A parabolic quantum dot with Dresselhaus coupling in a magnetic field

An electron in the continuum plane has H = ½π² + 18r² + 0.75(σ_xπ_x − σ_yπ_y) − 0.1σ_z, with π = p + 1.75(−y, x) for a field B = 3.5, Pauli matrices σ and ħ = m = e = 1. Enclose E, the lowest level with J = L_z − σ_z/2 = 3/2.

Bounds, including intermediate ones, are rounded outwards (lower ones down, upper ones up). Relative gaps and percentages come from the printed numbers.

The Fock–Darwin frequencies are Ω = √(36 + 3.0625) = 6.25 and Ω ± B/2 = 8 and 4.5. With n₊ and n₋ circular quanta, L_z = n₊ − n₋ and the energy is 6.25 + 8n₊ + 4.5n₋ − 0.1σ_z. The coupling raises n₊ while turning ↓ to ↑, with the squared element (0.75·8)²(n₊ + 1)/6.25 = 5.76(n₊ + 1), and raises n₋ while turning ↑ to ↓, with 1.8225(n₋ + 1). The sector is a chain with energies aᵢ and bonds bᵢ from i to i + 1:
i | n₊, n₋, spin | aᵢ | bᵢ²
0 | 1, 0, ↓ | 14.35 | 11.52
1 | 2, 0, ↑ | 22.15 | 1.8225
2 | 2, 1, ↓ | 26.85 | 17.28
3 | 3, 1, ↑ | 34.65 | 3.645
4 | 3, 2, ↓ | 39.35 | 23.04
5 | 4, 2, ↑ | 47.15 | 5.4675
6 | 4, 3, ↓ | 51.85 | 28.8

Read as a gauge field, the coupling costs 0.5625, and the diamagnetic inequality gives H ≥ 6 − 0.5625 − 0.1 = 5.3375. Completing a square on each mode instead leaves 6.25 + 0.1 − 0.72 for ↓ and 6.25 − 0.1 − 0.405 for ↑, so H ≥ 5.63.

Cutting the chain gives upper bounds. For lower bounds, Cauchy–Schwarz trades each bond b of the tail for shifts −w and −b²/w of its two sites. If the tail then stays above ε, there are at most as many levels below ε as negative pivots dᵢ = aᵢ − ε − bᵢ²/dᵢ₊₁.

Keep 3 sites, with w alternating between 0.81 and 0.15 from b₂ on. Site 3 becomes 34.65 − 0.15 − 17.28/0.81 ≥ 13.1666, and site 4 becomes 39.35 − 0.81 − 3.645/0.15 ≥ 14.2400. Every two sites these rise by 5.4 and 0.35. At ε = 13.0624:
  d₂ = 13.7876 − 0.81 ≈ 12.9776
  d₁ = 9.0876 − 1.8225/12.9776 ≈ 8.947166
  d₀ = 1.2876 − 11.52/8.947166 ≈ 0.000041
With no negative pivots, E ≥ 13.0624. The plain cut at ε = 13.0635 has
  d₂ = 13.7865
  d₁ = 9.0865 − 1.8225/13.7865 ≈ 8.954305
  d₀ = 1.2865 − 11.52/8.954305 ≈ −0.000032
With one negative pivot, E ≤ 13.0635.

Keep 5 sites, with w alternating between 0.68 and 0.15 from b₄ on. Site 5 becomes 47.15 − 0.15 − 23.04/0.68 ≥ 13.11764705, and site 6 becomes 51.85 − 0.68 − 5.4675/0.15 ≥ 14.72000000. Every two sites these rise by 4.0 and 0.35. At ε = 13.06244190:
  d₄ = 26.2875581 − 0.68 ≈ 25.60756
  d₃ = 21.5875581 − 3.645/25.60756 ≈ 21.4452173
  d₂ = 13.7875581 − 17.28/21.4452173 ≈ 12.98178403
  d₁ = 9.0875581 − 1.8225/12.98178403 ≈ 8.9471690752
  d₀ = 1.2875581 − 11.52/8.9471690752 ≈ 0.0000000017
With no negative pivots, E ≥ 13.06244190. The plain cut at ε = 13.06244209 has
  d₄ = 26.28755791
  d₃ = 21.58755791 − 3.645/26.287558 ≈ 21.44889916
  d₂ = 13.78755791 − 17.28/21.44889916 ≈ 12.981922158
  d₁ = 9.08755791 − 1.8225/12.981922158 ≈ 8.94717037895
  d₀ = 1.28755791 − 11.52/8.94717037895 ≈ −0.00000000072
With one negative pivot, E ≤ 13.06244209.

In exact arithmetic, with gaps relative to the oscillator energy 6.25:
sites | first w | lower | upper | relative gap | seconds
1 | 1.3 | 13.0 | 14.4 | 0.22 | 0.03
2 | 0.15 | 13.061 | 13.080 | 0.0030 | 0.04
3 | 0.81 | 13.0624 | 13.0635 | 1.8e-4 | 0.04
4 | 0.15 | 13.0624415 | 13.0624492 | 1.2e-6 | 0.04
5 | 0.68 | 13.06244190 | 13.06244209 | 3.0e-8 | 0.04

The eigenstate's weights on sites 0 to 4 are about 0.8729, 0.1256, 0.0014, 5.1e-5 and 2.8e-7 (uncertified). They give ⟨σ_z⟩ ≈ −0.749. Second-order perturbation theory from site 0 gives 14.35 − 11.52/7.8 ≈ 12.873, which is below the best lower bound by 3.0% of 6.25.

The lowest level at six values of J:
J | without the coupling | lower | upper
3/2 | 14.35 | 13.06244 | 13.06245
1/2 | 6.35 | 5.65984 | 5.65985
−1/2 | 6.15 | 5.75710 | 5.75711
−3/2 | 10.65 | 9.91884 | 9.91885
−5/2 | 15.15 | 14.11720 | 14.11721
−7/2 | 19.65 | 18.34230 | 18.34231
Of these, J = 1/2 is the lowest. Any other J has n₊ ≥ 2 or n₋ ≥ 4, so its quanta carry at least 16. Completing squares with a share 0.2 of that energy absorbs the coupling, and leaves at least 6.25 + 0.8·16 + min(0.1 − 0.72/0.2, −0.1 − 0.405/0.2) ≥ 15.550, so J = 1/2 is the ground state.